Building a superpotential for a Martin-type power law for bottom–charm mesons, one function at a time

In the continuum in three dimensions, H = −0.4∇² + V(r), in GeV and GeV⁻¹, for a reduced mass of 1.25, with V(r) = 7r^(1/10) − 8. Bound the lowest level E with ℓ = 0 and with ℓ = 1 by factorizing H. Errors are relative to the kinetic energy.

Bounds are rounded outwards (lower ones down, upper ones up). Errors come from the printed numbers, unless stated otherwise.

For ℓ = 0 and any φ(r), let A = d/dr − 1/r + φ. On reduced radial functions H = 0.4A†A + L, where L = V + 0.4(φ′ + 2φ/r − φ²), so E ≥ inf L (Barta), as A†A ≥ 0. If the solution of Au = 0 has a finite norm and energy, it gives the upper bound ⟨L⟩. Maximizing inf L is a convex problem. Of 28 candidate terms, each step adds the one that does best and can be rounded and proved in interval arithmetic, with near ties going to the shorter formula. A few of the others, picked by rank, are compared with it, using unrounded and uncertified optima. The tables give each step's bounds, L at a few radii, and the time to round and prove the lower bound. Errors are measured from the middle of the node count's interval.

1. Alone, r^(1/20) leaves an error of 38%. Using a constant instead would make it 1.1 times as large, and using 1/(5 + r) instead would make it 1.6 times as large. With φ = 0.9r^(1/20), L = 0.738/r^(19/20) − 8 + 6.676r^(1/10) ≥ −0.587, tightest at r ≈ 1.0. Here u = r exp(−6r^(21/20)/7).
2. Adding r/√(4 + r²) removes 90% of the error. That gain would be 99% as large with r e^(−0.2r), 55% with 1/(2 + r) and under 1% with 1/r. With φ = 0.35r^(1/20) + 1.042r/√(4 + r²), L = 0.287/r^(19/20) − 8 + 6.951r^(1/10) + 1.2504/√(4 + r²) − 0.29176r^(21/20)/√(4 + r²) − 0.4343056r²/(4 + r²) − 0.4168r²/(4 + r²)^(3/2) ≥ −0.465, tightest at r ≈ 0.62 and 1.9. Here u = r exp(−r^(21/20)/3 − 1.042√(4 + r²)).
3. Adding r e^(−2r) removes 76% of the error. That gain would be 50% as large with r e^(−r²), 26% with e^(−0.5r) and under 1% with 1/r. With φ = 0.066r^(1/20) + 1.409r/√(4 + r²) + 0.767r e^(−2r), φ′ = 0.0033/r^(19/20) + 5.636/(4 + r²)^(3/2) + 0.767(1 − 2r)e^(−2r) and L ≥ −0.4552, tightest at r ≈ 0.75 and 1.8.

A validated node count gives −0.452063 < E < −0.452062, with a kinetic energy near 0.359.
step | lower | error | upper | error | L(0.2) | L(0.75) | L(1.4) | L(2.2) | L(4) | time
1 | −0.587 | 38% | −0.431 | 5.9% | 1.088 | −0.543 | −0.559 | −0.427 | −0.134 | 8 ms
2 | −0.465 | 3.6% | −0.45163 | 0.12% | −0.169 | −0.462 | −0.460 | −0.462 | −0.361 | 30 ms
3 | −0.4552 | 0.87% | −0.45189 | 0.048% | −0.4548 | −0.4551 | −0.4545 | −0.4531 | −0.3776 | 60 ms

Refitting without one term multiplies the final unrounded error by 100 (r^(1/20)), 13 (r/√(4 + r²)) and 3.9 (r e^(−2r)). At step 3 the dual optimum (uncertified), the lowest-energy distribution that these terms can't rule out, puts probabilities 0.029, 0.295 and 0.676 at r ≈ 0.204, 0.740 and 1.79. Its ⟨r⟩ ≈ 1.43 and ⟨V⟩ ≈ −0.807 compare with the true 1.46 and −0.811.

For ℓ = 1, L = V + 0.4(φ′ + 4φ/r − φ²).

1. Alone, r^(1/20) leaves an error of 20%. Using a constant instead would make it 1.1 times as large, and using 1/(10 + r) instead would make it 1.6 times as large. With φ = 0.9r^(1/20), L = 1.458/r^(19/20) − 8 + 6.676r^(1/10) ≥ −0.091, tightest at r ≈ 2.0. Here u = r² exp(−6r^(21/20)/7).
2. Adding r/√(25 + r²) removes 90% of the error. That gain would be about as large with r e^(−0.1r). With φ = 0.47r^(1/20) + 1.15r/√(25 + r²), L = 0.7614/r^(19/20) − 8 + 6.91164r^(1/10) + 2.3/√(25 + r²) − 0.4324r^(21/20)/√(25 + r²) − 0.529r²/(25 + r²) − 0.46r²/(25 + r²)^(3/2) ≥ −0.0231, tightest at r ≈ 1.7. Here u = r² exp(−47r^(21/20)/105 − 1.15√(25 + r²)).
3. Adding r/(0.25 + r²) removes 83% of the error. That gain would be 84% as large with r e^(−2r). With φ = 0.68r^(1/20) + 0.867r/√(25 + r²) − 0.2719r/(0.25 + r²), φ′ = 0.034/r^(19/20) + 21.675/(25 + r²)^(3/2) + 1.0876(1 + 2r)(2r − 1)/(1 + 4r²)² and L ≥ −0.0169, tightest at r ≈ 1.1 and 2.9.

A validated node count gives −0.0155937 < E < −0.0155936, with a kinetic energy near 0.380.
step | lower | error | upper | error | L(0.7) | L(1.5) | L(2.3) | L(3.4) | L(5) | time
1 | −0.091 | 20% | −0.002 | 3.6% | 0.488 | −0.056 | −0.083 | 0.001 | 0.158 | 8 ms
2 | −0.0231 | 2.0% | −0.01525 | 0.090% | 0.1227 | −0.0215 | −0.0204 | −0.0199 | −0.0195 | 30 ms
3 | −0.0169 | 0.34% | −0.015563 | 0.0081% | −0.0102 | −0.0167 | −0.0167 | −0.0164 | −0.0032 | 50 ms

At step 3 the dual optimum (uncertified), the lowest-energy distribution that these terms can't rule out, puts probabilities 0.306 and 0.694 at r ≈ 1.25 and 2.95. Its ⟨r⟩ ≈ 2.43 and ⟨V⟩ ≈ −0.397 compare with the true 2.45 and −0.396.

These factorizations alone put the excitation energy between 0.4349 and 0.4397.